Boundary terms in a cluster bound for the t–J model on a chain with four-rings and four sites per cell at n = 1/2

Spin-½ electrons move on an infinite one-dimensional lattice with sites A, B, C and D in each cell, and the operators c are projected so that no site is doubly occupied. Each cell's bonds, with the far end's cell offset in brackets, are of four types:
  α: A–B, B–D
  β: A–C, C–D
  γ: B–B(1)
  δ: D–A(1)
Coordination numbers are 3 for A and D, 4 for B, and 2 for C.

  H = Σ_bonds [−t T_ij + J(S_i·S_j − (1/4) n_i n_j)],

with T_ij = Σ_σ (c†_iσ c_jσ + h.c.), n_i = n_i↑ + n_i↓ and S_i the spin at i. Here t = 1 and J = 1. There are n = 1/2 electrons per site, or 2 per cell, and e is the ground-state energy per site.

Take the cluster A0 B0 C0 D0 A1 B1, with sites numbered 1 to 6 in that order. Sites are named by position, so B1 is site B of cell 1. Which equalities between the means of equivalent operators raise its lower bound on e most, once the weights of H's own terms are optimized?

Bounds are rounded outwards (lower ones down, upper ones up). Gaps and percentages come from the printed numbers.

Averaging a ground state over the lattice's symmetries keeps its energy and gives equivalent terms equal means. The equivalent sites are A ~ D. So if a cluster operator h has the same total coefficient, for each type of term, as one cell of H − μ Σ n_i, then 4e − 2μ = ⟨h⟩, which is at least the lowest level λ of h over all sectors of particle number and Sᶻ. Each bound has its own best μ, and a cluster's means refer to a mixture of the lowest states of h with the right density. The cluster has the bonds α 12 24 56, β 13 34, γ 26, δ 45. Equal weights give
  h = −(2/3)(T_12 + T_24 + T_56) − (T_13 + T_26 + T_34 + T_45) + (2/3)(S_1·S_2 + S_2·S_4 + S_5·S_6) − (1/6)(n_1 n_2 + n_2 n_4 + n_5 n_6) + (S_1·S_3 + S_2·S_6 + S_3·S_4 + S_4·S_5) − 0.25(n_1 n_3 + n_2 n_6 + n_3 n_4 + n_4 n_5) − μ[(2/3)(n_1 + n_4 + n_5) + 0.5(n_2 + n_6) + n_3],
and e ≥ −1.07326 at μ ≈ −0.39. The largest sector has 90 states. Some of the means that should agree are (uncertified)
  T_12 0.344, T_24 0.575, T_56 0.645;
  S_1·S_2 −0.022, S_2·S_4 −0.143, S_5·S_6 −0.113;
  n_1 n_2 0.215, n_2 n_4 0.199, n_5 n_6 0.155;
  T_13 0.822, T_34 0.461;
  n_1 n_3 0.090, n_3 n_4 0.214;
  n_1 0.501, n_4 0.515, n_5 0.461;
  n_2 0.497, n_6 0.524.
The optimized weights, at μ = −0.67, round to
  h = −0.82 T_12 − 0.7 T_24 − 0.48 T_56 − 0.78 T_13 − 1.22 T_34 − T_26 − T_45 + 1.29 S_1·S_2 + 0.82 S_2·S_4 − 0.11 S_5·S_6 + 0.72 S_1·S_3 + 1.28 S_3·S_4 + S_2·S_6 + S_4·S_5 − 0.26 n_1 n_2 + 0.04 n_2 n_4 − 0.28 n_5 n_6 − 0.09 n_1 n_3 − 0.41 n_3 n_4 − 0.25 n_2 n_6 − 0.25 n_4 n_5 + 0.46 n_1 + 0.62 n_4 + 0.26 n_5 + 0.47 n_2 + 0.2 n_6 + 0.67 n_3.
With 0, 1, 2, … electrons the lowest levels are about 0.00, −1.63, −2.814, −2.818, −2.820, −2.35, −1.47. The proved minimum gives e ≥ [−2.82050 − 0.67 × 2]/4 ≥ −1.04013. A separate certificate, not shown, has less rounded coefficients, and its own minimum over all particle numbers gives −1.03942.

Upper bounds come from trial states. Uncorrelated sites, filled at random, have energy −0.09375. A Fermi sea with one fixed spin direction on each site (a net spin of 0.25 per site) gives e ≤ −0.71580. Matrix-product states of bond dimension 16, 40 and 100 give e ≤ −0.95519, −0.96084 and −0.96158. A gap is the distance from a lower bound to −0.96158, relative to the energy −0.09375 + 0.96158 = 0.86783 gained over the uncorrelated sites.

If operators F and G are equivalent in the lattice, a multiple of F − G may be added to h, and the best one forces ⟨F⟩ = ⟨G⟩. We write S_ij = ½ c†_i σ c_j + h.c. (σ being the Pauli matrices). For the five types of operator whose means disagree most, among simple ones on up to three orbitals, imposing just the most violated relation gives
  n_4 T_25 − n_5 T_46, with mean 0.053: e ≥ −1.03900;
  T_25 − T_46, with mean 0.048: e ≥ −1.03926;
  S_5·S_46 − S_4·S_25, with mean 0.038: e ≥ −1.03741;
  n_6 T_25 − n_2 T_46, with mean 0.030: e ≥ −1.03930;
  S_4·S_26 − S_5·S_26, with mean 0.019: e ≥ −1.03924.
Each step below makes such trials and keeps the best, reoptimizing all coefficients. An arrow is a translation, and ~ another symmetry.
step | F | G | their sites | ⟨F⟩, ⟨G⟩ before | both after | lower bound | its rise as a share of the starting gap
1 | S_5·S_46 | S_4·S_25 | A1 D0 B1 ~ D0 B0 A1 | −0.068, −0.106 | −0.092 | −1.03741 | 2.6%
2 | S_2·S_13 | S_2·S_34 | B0 A0 C0 ~ B0 C0 D0 | −0.125, −0.146 | −0.138 | −1.03554 | 2.4%
3 | S_4·S_13 | S_1·S_34 | D0 A0 C0 ~ A0 C0 D0 | −0.115, −0.133 | −0.130 | −1.03471 | 1.1%
4 | S_1·S_23 | S_4·S_23 | A0 B0 C0 ~ D0 B0 C0 | −0.094, −0.120 | −0.110 | −1.03404 | 0.9%
5 | S_3·S_24 | S_3·S_12 | C0 B0 D0 ~ C0 A0 B0 | −0.118, −0.125 | −0.121 | −1.03380 | 0.3%
6 | S_1·S_24 | S_4·S_12 | A0 B0 D0 ~ D0 A0 B0 | −0.125, −0.135 | −0.130 | −1.03352 | 0.4%
7 | S_6·S_25 | S_2·S_46 | B1 B0 A1 ~ B0 D0 B1 | −0.095, −0.106 | −0.103 | −1.03332 | 0.3%
8 | n_4 T_56 | n_5 T_24 | D0 A1 B1 ~ A1 B0 D0 | 0.232, 0.223 | 0.230 | −1.03318 | 0.2%
9 | n_2 S_5·S_6 | n_6 S_2·S_4 | B0 A1 B1 ~ B1 B0 D0 | −0.018, −0.023 | −0.020 | −1.03299 | 0.2%

At step 2 the largest mismatch, 0.029 between n_2 T_34 and n_2 T_13, would have gained 0.00090, against 0.00187 for the one kept.

Optimizing the weights of H's terms imposes 12 relations and gives −1.03942. Whole families add to that:
family | more relations | lower bound | share of that gap closed
+ S_k·S_ij | 11 | −1.03269 | 8.6%
+ n_k S_i·S_j | 11 | −1.03535 | 5.2%
+ n_k T_ij | 11 | −1.03706 | 3.0%
+ n_k n_i n_j | 3 | −1.03888 | 0.7%
+ T_ij | 1 | −1.03926 | 0.2%
+ S_i·S_j | 1 | −1.03933 | 0.1%
+ the families on up to two orbitals together | 3 | −1.03925 | 0.2%
+ the families on up to three orbitals together | 39 | −1.03188 | 10%
The single families' largest mismatches at the optimized weights are S_5·S_46 −0.068 against S_4·S_25 −0.106; n_5 S_4·S_6 0.013 against n_4 S_2·S_5 −0.002; n_4 T_25 0.129 against n_5 T_46 0.076; n_1 n_2 n_3 0.060 against n_2 n_3 n_4 0.054; T_25 0.341 against T_46 0.293; S_4·S_6 −0.058 against S_2·S_5 −0.072.
The family n_i n_j, with one relation, gains next to nothing alone and has no row. The last row took 0.3 s from a warm start, and the nine chosen relations reach 85% of its gain over their starting point.

The gap 0.07030 of the best bound splits among the terms of H by the difference of their uncertified means:
term | coefficient per site | mean in the bound | in the best trial state | part of the gap
T_ij on α bonds | −0.5 | 0.49990 | 0.59109 | −0.0456
S_i·S_j on α bonds | 0.5 | −0.09964 | −0.10556 | −0.0030
n_i n_j on α bonds | −0.125 | 0.21364 | 0.19220 | 0.0027
T_ij on β bonds | −0.5 | 0.58124 | 0.62887 | −0.0238
S_i·S_j on β bonds | 0.5 | −0.08610 | −0.08434 | 0.0009
n_i n_j on β bonds | −0.125 | 0.16753 | 0.15597 | 0.0014
T_ij on γ bonds | −0.25 | 0.59892 | 0.30374 | 0.0738
S_i·S_j on γ bonds | 0.25 | −0.08427 | −0.03445 | 0.0125
n_i n_j on γ bonds | −0.0625 | 0.18333 | 0.25039 | −0.0042
T_ij on δ bonds | −0.25 | 0.53525 | 0.35816 | 0.0443
S_i·S_j on δ bonds | 0.25 | −0.08924 | −0.03650 | 0.0132
n_i n_j on δ bonds | −0.0625 | 0.19860 | 0.22832 | −0.0019

Result: −1.03188 ≤ e ≤ −0.96158, a gap of 8.1%. The lower bound comes from adding the families on up to three orbitals together, by a separate certificate that is not shown. The best mean-field energy found, −0.71580, is too high by 0.24578 to 0.31608.